Bounds on the spin states of ions of spin 1/2 and 3/2 joined by a ligand at 95°

The cluster has six orbitals and eight electrons, with model parameters in eV:
- ion A: orbital d₁ at ε = −4; U = 6
- ligand L: orbitals x and y at ε = −6; U = 3, J = 0.6
- ion B: orbitals d₁, d₂ and d₃ at ε = −12; U = 6, J = 1
Each atom has Σ εᵢnᵢ + U Σ nᵢ↑nᵢ↓, plus Kanamori's (U − 5J/2)nᵢnⱼ − 2J Sᵢ·Sⱼ + J(c†ᵢ↑c†ᵢ↓cⱼ↓cⱼ↑ + h.c.) for each pair of its orbitals. The hopping −t Σσ (c†ᵢσ cⱼσ + h.c.) has t = 1.11 for A(d₁)–L(x); t = −1.11 for B(d₁)–L(x); t = 1.01 for A(d₁)–L(y) and B(d₁)–L(y).

E(S) is this finite model's lowest energy with total spin S, measured from −43 eV, the rounded minimum without hopping. Which spin is lowest, and how much of the Hilbert space does a proof need?

Bounds are rounded outwards (lower ones down, upper ones up, after a tiny safety margin that can shift even round values). Differences and percentages come from the printed numbers, and those marked ≤ are rounded up.

Write n(s) for an atom with n electrons and spin s. The atomic multiplets used below are
- A: 0(0) at 0; 1(1/2) at −4; 2(0) at −2
- L: 2(1) at −10.8; 2(0) at −9.6 and −8.4; 3(1/2) at −12; 4(0) at −12
- B: 2(1) at −21; 3(3/2) at −27; 3(1/2) at −24; 4(1) at −25; 4(0) at −23

Sort the states of spin S into classes by the multiplet on each atom. If a state's parts have lengths xₖ, then ⟨H⟩ ≥ Σ fₖxₖ² − 2Σ τₖₗxₖxₗ, where fₖ is class k's atomic energy and τₖₗ, for l < k, is the norm of the hopping between two classes. So this comparison matrix's lowest eigenvalue bounds E(S) from below. H also conserves the parity of the electron count in each of {A(d₁), L(x), L(y), B(d₁)}, B(d₂) and B(d₃), so each parity sector can have its own matrix, and E(S) is at least the least of their bounds. Numerically a lowest state lies in (even, odd, odd) for S = 1 and 2. There the matrix has 12 classes for S = 1 and four classes for S = 2.

class | A L B | f | τ to earlier rows, S = 1 | τ to earlier rows, S = 2 | x² at the bound, S = 2 | true weight
1 | 1(1/2) 4(0) 3(3/2) | 0 | – | – | 0.628 | 0.629
2 | 1(1/2) 3(1/2) 4(1) | 2 | 1.50 to 1 | 1.50 to 1 | 0.169 | 0.169
3 | 2(0) 3(1/2) 3(3/2) | 2 | 1.50 to 1 | 1.50 to 1 | 0.169 | 0.169
4 | 1(1/2) 4(0) 3(1/2) | 3 | 1.50 to 2 | no such state | – | –
5 | 1(1/2) 3(1/2) 4(0) | 4 | 1.50 to 4 | no such state | – | –
6 | 2(0) 3(1/2) 3(1/2) | 5 | 1.50 to 4 | no such state | – | –
7 | 2(0) 2(1) 4(1) | 5.2 | 1.50 to 2, 0.866 to 3, 1.23 to 6 | 1.50 to 2, 1.50 to 3 | 0.034 | 0.033
8 | 0(0) 4(0) 4(1) | 6 | 2.12 to 2 | no such state | – | –
9 | 2(0) 2(0) 4(1) | 6.4 | 1.50 to 2, 1.23 to 3, 0.866 to 6 | no such state | – | –
10 | 2(0) 2(1) 4(0) | 7.2 | 1.50 to 5, 1.50 to 6 | no such state | – | –
11 | 2(0) 2(0) 4(1) | 7.6 | 1.50 to 2, 1.23 to 3, 0.866 to 6 | no such state | – | –
12 | 2(0) 4(0) 2(1) | 8 | 1.73 to 3, 1.23 to 6 | no such state | – | –

With their entries unrounded, the matrices' lowest eigenvalues are at least −2.2056 and −1.5579. Next, keep all states below a cut in f. Alone they give an upper bound. Keeping their coupling to the rest, whose own block is replaced by floors from its comparison matrix, gives a lower bound. For S = 2 the cuts keep 1, 9, 12 and 15 of 15 states. The last row is a verified diagonalization, and the others took 0.1 s in all.

method | E(1) | E(2)
classes by charge alone | ≥ −2.606 | ≥ −1.599
classes by multiplet | ≥ −2.668 | ≥ −1.599
classes by multiplet and parity | ≥ −2.206 | ≥ −1.558
cut at 1 eV | [−2.206, 0.001] | [−1.558, 0.001]
cut at 3 eV | [−1.976, −1.346] | [−1.557, −1.346]
cut at 6 eV | [−1.538, −1.423] | [−1.557, −1.556]
cut at 10 eV | [−1.538, −1.537] | [−1.557, −1.556]
all states | [−1.5377, −1.5376] | [−1.5563, −1.5562]

For S = 2 the multiplet bound in the sector shown misses the last row's upper end by 0.0017 eV, or 0.11% of |E(2)|, which measures the gain from hopping. Making the true state's couplings between classes all negative changes nothing, so the slack comes from its parts not attaining the norms and floors. Finer classes needn't help: for S = 1, splitting the charge classes by multiplet lowers the bound. The ground state is a quintet, as the same diagonalization puts the spins not shown at or above −0.22 eV, and the triplet is 18.5 to 18.7 meV higher. Given its upper bound, the rows down to the cut at 6 eV already exclude the other spin shown. Comparing the bounds by multiplet and parity with each other would wrongly favour S = 1.

With every hopping scaled, the bound by multiplet and parity and a numerical eigenvector give these brackets.

factor | E(1) | E(2) | width/|E(2)|
0.25 | [−0.1420, −0.1348] | [−0.13520, −0.13516] | ≤0.03%
0.5 | [−0.576, −0.487] | [−0.49107, −0.49077] | 0.061%
1.5 | [−4.364, −2.797] | [−2.8356, −2.8321] | 0.12%
2 | [−6.801, −4.152] | [−4.2030, −4.1977] | 0.13%